Cutting a C₁₃H₁₃ cation with one hexagon into fragments: lower bounds in the Hubbard model

The neutral parent is C₁₃H₁₃, with the SMILES [CH2]C=C(C=CC=C)c1ccccc1. Its 13 carbons, numbered in that order, have one π orbital each, and the 13 bonds are 1–2–…–7, 8–9–10–11–12–13, 3–8 and 8–13. The Hamiltonian is H = −t Σ hᵢⱼ + U Σ nᵢ↑nᵢ↓, where hᵢⱼ = Σσ (c†ᵢσ cⱼσ + h.c.) hops along a bond. Here t = 1 and U = 4, so energies are in units of t.

We bound E₀, the lowest energy of this finite lattice model with 12 π electrons, using interacting pieces of at most six atoms.

Bounds are rounded outwards (lower ones down, upper ones up, after a tiny safety margin that can shift even round values). Gaps and percentages come from the printed numbers.

From above, the best determinant found, which breaks spin symmetry with |n↑ − n↓| up to 0.87, gives −6.932 and a matrix-product state of bond dimension 200 gives E₀ ≤ −8.863, with a hopping energy of −13.4. For a lower bound, put xᵢ = nᵢ − 1 and qᵢ = xᵢ²/2. Since Σxᵢ = −1, the on-site terms equal 4Σqᵢ − 2, and any multiple μ(Σxᵢ + 1) can be subtracted. If H is cut into pieces, E₀ is at least the sum of their lowest eigenvalues, each taken over all electron numbers N and spins S (Anderson's bound).

Start with the bonds. Each term is shared equally among those of the 13 pieces that contain it. Here μ = −1.8, which leaves a constant of −0.2. Like pieces share a row.

piece | how many | N, S | energy ≥
−h₁₂ + 4q₁ + 2q₂ + 1.8x₁ + 0.9x₂ | 2 | 2, 0 | −1.042
−h₂₃ + 2q₂ + (4/3)q₃ + 0.9x₂ + 0.6x₃ | 4 | 2, 0 | −1.343
−h₃₈ + (4/3)(q₃ + q₈) + 0.6(x₃ + x₈) | 1 | 2, 0 | −1.442
−h₄₅ + 2(q₄ + q₅) + 0.9(x₄ + x₅) | 6 | 2, 0 | −1.237

So E₀ ≥ −0.2 − 2×1.042 − 4×1.343 − 1.442 − 6×1.237 = −16.520. The pieces' ground states disagree: ⟨q₂⟩ is 0.111 in {1, 2} but 0.156 in {2, 3} (the symmetry-averaged trial state has 0.123). Moving a little of a term to the piece where it contributes the higher energy raises the sum.

The next table tunes the shares, then adds a free-electron piece that spans the whole graph (its minimum is −Σ|one-electron levels|), and then lets overlapping pieces trade terms Sᵢ·Sⱼ, xᵢxⱼ and longer hops that cancel in the sum. Each entry has its own tuned μ. A piece that lies inside a larger one is dropped. A linking piece is a bond that those rings miss, with its neighbours if that makes at most six.

pieces | how many | atoms in each | equal | tuned | free piece | trades | gap/hopping energy | seconds
bonds | 13 | 2 | −16.278 | −16.114 | −13.407 | −13.407 | 34% | 2.4
stars (an atom and its neighbours) | 11 | 3–4 | −11.038 | −10.349 | −10.349 | −10.293 | 11% | 4.1
connected triples | 15 | 3 | −11.713 | −11.003 | −10.861 | −10.661 | 13% | 5.9
hexagons with linking pieces | 6 | 4–6 | −10.368 | −9.362 | −9.362 | −9.241 | 2.8% | 22
connected sets of four | 20 | 4 | −11.601 | −9.963 | −9.962 | −9.805 | 7.0% | 16
bonds with all their neighbours | 11 | 4–6 | −11.035 | −9.796 | −9.796 | −9.621 | 5.7% | 21

For the hexagons with linking pieces, the three steps remove 67%, 0% and 8% of the equal shares' gap.

Here is a whole certificate on the hexagons with linking pieces, with the shares from the column “tuned” rounded. Here μ = −1.23, which leaves a constant of −0.77. A piece's slack is its mean in the trial state less its bound.

piece | copies | N, S | energy ≥ | slack
−h₁₂ − 0.74h₂₃ − 0.38(h₃₄ + h₃₈) + 4q₁ + 3.68q₂ + 1.98q₃ + 0.64q₄ + 0.5q₈ + 1.23x₁ + 1.19x₂ + 0.57x₃ + 0.12x₄ + 0.09x₈ | 1 | 5, 1/2 | −1.701 | 0.136
−0.17h₂₃ − 0.48h₃₄ − 0.25h₃₈ − 0.29h₄₅ + 0.21q₂ + 1.23q₃ + 1.68q₄ + 0.51q₅ + 0.3q₈ + 0.02x₂ + 0.39x₃ + 0.44x₄ + 0.2x₅ + 0.07x₈ | 1 | 4, 0 | −0.842 | 0.126
−0.09h₂₃ − 0.14h₃₄ − 0.37h₃₈ − 0.21(h₈₉ + h₈,₁₃) + 0.11q₂ + 0.79q₃ + 0.22q₄ + 1.3q₈ + 0.21(q₉ + q₁₃) + 0.02x₂ + 0.27x₃ + 0.07x₄ + 0.26x₈ + 0.06(x₉ + x₁₃) | 1 | 5, 1/2 | −0.692 | 0.111
0.01(q₄ + q₅) | 1 | 2, 0 or 2, 1 | −0.001 | 0.004
−0.71h₄₅ − (h₅₆ + h₆₇) + 1.45q₄ + 3.48q₅ + 4(q₆ + q₇) + 0.6x₄ + 1.03x₅ + 1.23(x₆ + x₇) | 1 | 4, 0 | −1.839 | 0.064
−0.79(h₈₉ + h₈,₁₃) − (h₉,₁₀ + h₁₀,₁₁ + h₁₁,₁₂ + h₁₂,₁₃) + 1.9q₈ + 3.79(q₉ + q₁₃) + 4(q₁₀ + q₁₁ + q₁₂) + 0.81x₈ + 1.17(x₉ + x₁₃) + 1.23(x₁₀ + x₁₁ + x₁₂) | 1 | 5, 1/2 | −3.528 | 0.068

So E₀ ≥ −0.77 − 1.701 − 0.842 − 0.692 − 0.001 − 1.839 − 3.528 = −9.373. The slacks add up to 0.509, which is this certificate's gap up to rounding, and 27% of that lies in the piece on {1, 2, 3, 4, 8}. The best entry in the table of all the cuts gives −9.241 ≤ E₀ ≤ −8.863.